⁸⁵Br in the f5/2–p3/2–p1/2–g9/2 shell model with a contact force

⁸⁵Br is modelled as seven protons outside an inert ⁷⁸Ni core, in the finite basis of the orbits 0f5/2, 1p3/2, 1p1/2 and 0g9/2 at ε = 0, 1.1, 2.5 and 4 MeV. They interact only through the contact force −C b³ δ(r₁ − r₂), for oscillator orbitals of length b, with C = 80 MeV. Bound the ground-state energy E, the lowest of 13,379 levels.

Bounds are rounded outwards (lower ones down, upper ones up). Gaps come from the printed numbers, and each set of other percentages is rounded to sum to 100%, counting any unlisted rest.

Some diagonal elements of the interaction V, in MeV:
f5/2–f5/2, J = 0, 2, 4: −2.92, −0.67, −0.28
f5/2–p3/2, J = 1…4: 0, −0.19, 0, −0.63
f5/2–p1/2, J = 2, 3: −0.66, 0
p3/2–p3/2, J = 0, 2: −2.88, −0.58
p3/2–p1/2, J = 1, 2: 0, −1.15
p1/2–p1/2, J = 0: −1.44
Between J = 0 pairs in f5/2, p3/2, p1/2, g9/2, V ≈ [−2.92, −1.34, −0.95, −3.14; −1.34, −2.88, −2.04, −1.61; −0.95, −2.04, −1.44, −1.14; −3.14, −1.61, −1.14, −3.83].

Average over all determinants of (f5/2)⁶ (p3/2)¹. Pair counts times means of the unrounded V are 15·(−0.5837) for f5/2–f5/2 and 6·(−0.2738) for f5/2–p3/2. With Σε = 1.1, this centroid gives E ≤ −9.29.

H is the sum over 21 pairs of V + (ε₁ + ε₂)/6, whose lowest eigenvalues are at least −7.579 (J = 0⁺), −2.120 (J = 0⁺), −2.106 (J = 2⁺) and −0.797 (J = 4⁺). So E ≥ 21·(−7.579) ≥ −159.16. By Sasaki's bound one pair state holds at most (7 − 1)/2 = 3 pairs, so filling the multiplets gives E ≥ 3·(−7.579) + 3·(−2.120) + 15·(−2.106) ≥ −60.69.

Minimizing ⟨H⟩ over two-body density matrices that obey necessary conditions gives a lower bound. Coupled to good angular momentum, the matrix has 65 entries. D, Q and G require ⟨O†O⟩ ≥ 0 for O = aa, a†a† and a†a, and T1 and T2 require ⟨O†O + OO†⟩ ≥ 0 for a†a†a† and a†a†a, in blocks labelled by the rank and parity of O. Where a row's optimum clearly violates a block not yet imposed, one is named.
conditions | blocks, largest size | E ≥ | gap | violated eigenvalue | time
D | 13, 6 | −159.16 | 2862% | G(1⁺): −2.0 | 20 ms
DQ | 26, 6 | −159.16 | 2862% | G(1⁺): −2.0 | 40 ms
DG | 29, 9 | −18.18 | 76% | T2(3/2⁻): −0.061 | 70 ms
DQG | 42, 9 | −18.18 | 76% | T2(3/2⁻): −0.061 | 80 ms
+T1 | 63, 16 | −18.18 | 76% | T2(3/2⁻): −0.053 | 0.2 s
+T2 | 88, 50 | −17.87 | 70% | – | 0.9 s
From above, Hartree–Fock (0.2 s) gives −9.29 and diagonalization in the better parity sector (6,700 states, 0.2 s) gives −14.35. So −17.87 ≤ E ≤ −14.35 MeV, with the lower bound from the +T2 row, whose own certificate isn't printed. Gaps to that upper bound are shares of 5.06 MeV, the trial state's gain below the centroid.

In the trial state, the DQG certificate's squares make up its gap of 3.83 MeV (G 95%, D 5%). Of its 16 G blocks, these matter most. Listed, from unrounded values, are the lowest eigenvalue at the DQ optimum, the MeV lost if the block is dropped, its squares' value in the trial state, and the main transitions in its leading square.
block | eigenvalue | loss | value | transitions
(1⁺) | −2.03 | 9.0 | 1.26 | 82% g9/2→g9/2, 11% p3/2→p3/2
(3⁺) | −2.03 | 1.6 | 0.88 | 79% g9/2→g9/2, 8% p3/2→p3/2, 5% f5/2→f5/2
(2⁻) | −1.54 | 0.15 | 0.40 | 86% g9/2→f5/2, 14% f5/2→g9/2
(2⁺) | −1.96 | 0.032 | 0.44 | 43% p1/2→f5/2, 24% p3/2→f5/2, 15% f5/2→p3/2
(3⁻) | −1.54 | 0.026 | 0.13 | 55% g9/2→p3/2, 27% g9/2→f5/2, 14% p3/2→g9/2
(4⁻) | −1.54 | 0.018 | 0.24 | 51% g9/2→f5/2, 30% g9/2→p1/2, 11% p1/2→g9/2
(5⁻) | −1.54 | 0.016 | 0.08 | 46% g9/2→f5/2, 35% g9/2→p3/2, 7% p3/2→g9/2

The orbits' occupations (uncertified), and the number of pairs in the fullest J = 0 state, with I the total spin:
optimum | f5/2 | p3/2 | p1/2 | g9/2 | pairs | ⟨I²⟩
DQ | 2.43 | 1.52 | 0.68 | 2.37 | 21.00 | −430.4
DQG | 3.79 | 1.72 | 0.48 | 1.01 | 2.28 | 0.0
+T1 | 3.79 | 1.72 | 0.49 | 1.01 | 2.28 | 0.0
+T2 | 3.70 | 1.75 | 0.52 | 1.03 | 2.31 | 0.1
Hartree–Fock | 6.00 | 1.00 | <0.001 | 0 | 1.00 | 3.8
diagonalization | 3.70 | 1.94 | 0.52 | 0.85 | 1.75 | 8.8
The +T2 optimum is still no state, as an odd number of nucleons has ⟨I²⟩ ≥ 3/4.

Neighbouring nuclei, with the same H, have these two lower bounds and upper bound:
nucleus | DQG | +T2 | E ≤
⁸³As | −13.22 | −13.09 | −9.92
⁸⁴Se | −15.73 | −15.52 | −15.48
⁸⁵Br | −18.18 | −17.87 | −14.35
⁸⁶Kr | −20.55 | −20.14 | −20.07
⁸⁷Rb | −22.84 | −22.31 | −18.53
Removing a proton from ⁸⁵Br changes E by −1.17 to 2.39 MeV. E(⁸⁴Se) + E(⁸⁶Kr) − 2E(⁸⁵Br) is between −6.96 and 0.19, which leaves its sign open.